The magnetization curve of the spin-(½, 3/2, 3/2) Heisenberg diamond chain

Each cell n ∈ ℤ has spins aₙ, bₙ and cₙ of lengths ½, 3/2 and 3/2 (ħ = 1), and

H = H₀ − h Sᶻ_total, with H₀ = Σₙ [aₙ·bₙ + aₙ·cₙ + bₙ·aₙ₊₁ + cₙ·aₙ₊₁ + bₙ·cₙ].

Bound M, the ground state's Sᶻ per cell, for h ≥ 0.

Bounds on energies, M and h are rounded outwards (lower ones down, upper ones up). Widths come from the printed bounds.

Let e(h) be the ground-state energy per cell. At h = 5.4, the translates of

K = a₁·b₁ + a₁·c₁ + b₁·a₂ + c₁·a₂ + b₁·c₁ − 2.7 aᶻ₁ − 2.7 aᶻ₂ − 5.4 bᶻ₁ − 5.4 cᶻ₁

add up to H. The lowest sectors of K begin at −11.272 for total Sᶻ = 1 (12 states), −14.7744 for 2 (8), −14.519 for 3 (4) and −13.65 for 4 (1). So e(5.4) ≥ −14.775.

Below, L ≤ e comes in the same way from clusters of up to seven spins, with optimized weights. These are separate certificates, which are not printed, and L(5.4) = −14.7344 improves on the bound from K. A matrix-product state with ⟨H₀⟩ ≤ ε and magnetization m (both rounded safely) gives e ≤ U = ε − hm, rounded up. Reversing all spins shows that M ≥ 0 for h > 0. A ground state at h is a trial state at h′, so (h′ − h)M ≤ U(h) − L(h′), and the best h′ on each side gives the last column. A cluster certificate proves M = 3.5 for h > 7.001.

h | ε | m | U | L | proved M
0 | −4.24999 | 0 | −4.24999 | −4.25001 | within ±0.46
0.6 | −4.204 | 0.5 | −4.504 | −4.521 | 0.42 to 0.89
1.2 | −3.2242 | 1.5 | −5.0242 | −5.038 | 0.83 to 1.51
1.8 | −3.2242 | 1.5 | −5.9242 | −5.9282 | 1.47 to 2.19
2.4 | −1.2318 | 2.5 | −7.2318 | −7.2341 | 2.17 to 2.51
3 | −1.2318 | 2.5 | −8.7318 | −8.7336 | 2.4961 to 2.5010
3.6 | −1.2318 | 2.5 | −10.2318 | −10.2334 | 2.4980 to 2.5015
4.2 | −1.2318 | 2.5 | −11.7318 | −11.7334 | 2.4987 to 2.5022
4.8 | −1.2318 | 2.5 | −13.2318 | −13.2336 | 2.4990 to 2.5044
5.4 | −1.2318 | 2.5 | −14.7318 | −14.7344 | 2.499 to 2.556
6 | −0.2501 | 2.665 | −16.2401 | −16.265 | 2.50 to 2.92
6.6 | 2.2105 | 3.057 | −17.9657 | −17.991 | 2.83 to 3.31
7.2 | 5.25 | 3.5 | −19.95 | −19.95 | 3.5

The trial energy −3.2242 − 1.5h exceeds L(1.2) by at most 0.0138 and L(1.8) by at most 0.004, so 1.5 − 0.0138/(h − 1.2) ≤ M ≤ 1.5 + 0.004/(1.8 − h) in between. For 1.35 ≤ h ≤ 1.65, this keeps M within 1.40 to 1.53, where 3/2 is 3/7 of saturation. The trial state at h = 1.2 has, averaged over n, ⟨aᶻₙ⟩ = −0.390, ⟨bᶻₙ⟩ = 0.945, ⟨cᶻₙ⟩ = 0.945, ⟨aₙ·bₙ⟩ = −0.619, ⟨aₙ·cₙ⟩ = −0.619, ⟨bₙ·aₙ₊₁⟩ = −0.619, ⟨cₙ·aₙ₊₁⟩ = −0.619 and ⟨bₙ·cₙ⟩ = −0.750.

The trial energy −1.2318 − 2.5h exceeds L(2.4) by at most 0.0023 and L(5.4) by at most 0.0026, so 2.5 − 0.0023/(h − 2.4) ≤ M ≤ 2.5 + 0.0026/(5.4 − h) in between. For 3.15 ≤ h ≤ 4.65, this keeps M within 2.4969 to 2.5035, where 5/2 is 5/7 of saturation. The trial state at h = 2.4 has, averaged over n, ⟨aᶻₙ⟩ = −0.424, ⟨bᶻₙ⟩ = 1.462, ⟨cᶻₙ⟩ = 1.462, ⟨aₙ·bₙ⟩ = −0.871, ⟨aₙ·cₙ⟩ = −0.871, ⟨bₙ·aₙ₊₁⟩ = −0.871, ⟨cₙ·aₙ₊₁⟩ = −0.871 and ⟨bₙ·cₙ⟩ = 2.250.

At h = 4.2, the rows 2.4 and 5.4 give (−7.2341 + 11.7318)/1.8 ≤ M ≤ (−11.7318 + 14.7344)/1.2. That interval depends on the cluster (a run of sites in the order a₁, b₁, c₁, a₂, …) as follows.

best of up to three clusters of each length, by the sum of both L | L(2.4) | L(5.4) | M(4.2) | width, as a part of saturation | time
a₁…a₂ | −7.463 | −14.775 | 2.37 to 2.54 | 4.9% | 0.04 s
a₁…b₂ | −7.414 | −14.764 | 2.39 to 2.53 | 4.0% | 0.09 s
a₁…c₂ | −7.251 | −14.751 | 2.489 to 2.516 | 0.77% | 0.2 s
first table (up to 7 spins) | −7.2341 | −14.7344 | 2.4987 to 2.5022 | 0.10% | 0.5 s

The rounded table can't prove an exactly flat plateau, but it limits how wide one can be. A state of magnetization M has ⟨H₀⟩ ≥ L + hM for every row of the first table. To be a ground state it must lie at or below every trial energy, which is possible only between the fields listed here for chosen values of M.

M | ⟨H₀⟩ ≥ | lowest h | highest h
1/2 | −4.221 | (−4.221 + 4.24999)/0.5 ≥ 0.05 | (−3.2242 + 4.221)/(1.5 − 0.5) ≤ 1.00
3/2 | −3.2282 | (−3.2282 + 4.204)/(1.5 − 0.5) ≥ 0.97 | (−1.2318 + 3.2282)/(2.5 − 1.5) ≤ 2.00
5/2 | −1.2334 | (−1.2334 + 3.2242)/(2.5 − 1.5) ≥ 1.99 | (−0.2501 + 1.2334)/(2.665 − 2.5) ≤ 5.96